Stark shift of 2-hydroxypyrimidine at 15 kV/cm

Treat 2-hydroxypyrimidine (SMILES Oc1ncccn1), with the dihedral N–C–O–H near 0°, as a rigid rotor with principal axes a, b and c, ignoring nuclear spin and any torsion or inversion (whose tunnelling can average away a component of a real dipole). Its calculated dipole (B3LYP/def2-SVPD) is 2.26 D along the a axis and 1.45 D along the b axis. With no angular momentum about the field, a state is a function of the field's direction n = (x, y, z) in the frame (a, b, c). In GHz, with its rounded rotational constants, a coupling of 0.5034 per D·kV/cm and L = −i n×∇ on the unit sphere,

H = 6.03 L_x² + 2.9 L_y² + 1.96 L_z² − 17.1x − 10.9y.

Bound its lowest eigenvalue E, and how well 15 kV/cm orients the dipole. All claims are about this model, not about experiment.

Bounds, including derived ones and any figure marked "at least", are rounded outwards (lower ones down, upper ones up), and the field term's minimum is rounded down. Gaps and percentages come from the printed bounds.

The field term alone gives E ≥ −20.2786. To use the kinetic energy, take Barta's bound E ≥ min Hψ/ψ with ψ = exp(k·n). The linear part of this local energy is (4.86k_x − 17.1)x + (7.99k_y − 10.9)y, when k_z = 0, and the rest is −6.03(n×k)_x² − 2.9(n×k)_y² − 1.96(n×k)_z². Cancelling the linear part, with k ≈ (3.52, 1.36, 0), proves E ≥ −47.2, worse than before. The better choice k = (1.3, 0.7, 0) has

Hψ/ψ ≈ −10.782x − 5.307y − 0.96x² + 3.567xy − 3.312y² − 7.856z².

Add 7.86(x² + y² + z² − 1), which is zero, and complete the squares:

6.9(x + 0.2585y − 0.7813)² + 4.087(y − 0.3083)² + 0.0043z² − 12.461.

Done in exact fractions, this gives E ≥ −12.47.

From above, k = (1.7, 0.83, 0) has |⟨n⟩| = coth 2|k| − 1/(2|k|) = 0.7367360, with |k| = 1.891798, and energy (0.7367360/1.891798)(2.43·1.7² + 3.995·0.83² − 17.1·1.7 − 10.9·0.83). Hence E ≤ −11.037.

For a convergent ladder, keep the spherical harmonics up to J, and within the rest replace the field term by its minimum, about −20.2786. That lowers H and leaves only shell J + 1 coupled; higher shells lie above 1.96(J + 2)(J + 3) − 20.2786. At J = 0 the coupled levels solve E = −17.1²/[3(−15.42 − E)] − 10.9²/[3(−12.29 − E)], the rest of shell 1 lies at −11.35, and the bound is the least of all these.

J | lower | Ritz (upper) | gap/|E| | time
0 | −22 | 0 | 198% | 4 ms
1 | −14.6 | −9.2 | 49% | 5 ms
2 | −11.29 | −10.92 | 3.3% | 5 ms
3 | −11.107 | −11.094 | 0.12% | 6 ms
4 | −11.10256 | −11.10234 | 0.0020% | 7 ms
5 | −11.102504 | −11.102501 | 2.7×10⁻⁵% | 10 ms
6 | −11.102504 | −11.102503 | 9.0×10⁻⁶% | 10 ms

So the exponentials miss E by 12% from below and 0.59% from above, and the ladder passes them at J = 2 and J = 3. Second-order perturbation theory, −(17.1²/4.86 + 10.9²/7.99)/3 = −25.0, is too low by at least 13. Harmonic libration about the field, with quanta 8.916 and 12.42, gives half their sum less 20.2786, or −9.61, too high by at least 1.4. Taken alone, the dipole along a gives [−9.2585, −9.2584] and the dipole along b gives [−3.7758, −3.7757]; their sum is too low by at least 1.9.

E is concave in the field, and its slope against the relative field is −√(17.1² + 10.9²)⟨cos⟩, for the angle between dipole and field. At 14.85 and 15.15 kV/cm it is at least −10.95367 and −11.25162, against at most −11.1025 midway. So (−10.95367 + 11.1025)/0.01 ≤ √(17.1² + 10.9²)⟨cos⟩ ≤ (−11.1025 + 11.25162)/0.01, and for 2-hydroxypyrimidine ⟨cos⟩ lies in [0.7339, 0.7354]. The last Ritz state has ⟨n⟩ = (0.663, 0.326, 0), uncertified, for a dipole along (0.843, 0.538, 0). The next eigenvalue of this H, 4.86 above E without a field, lies in [0.2007514, 0.2007520] by the last row's matrices, which is 11.3032 to 11.3033 above it.

Gaps and ratios use the printed bounds unless stated. Intermediate decimals and uncertified values are each rounded from full precision. The comparisons with E use the table's best bounds, which are tighter than the worked exponentials'.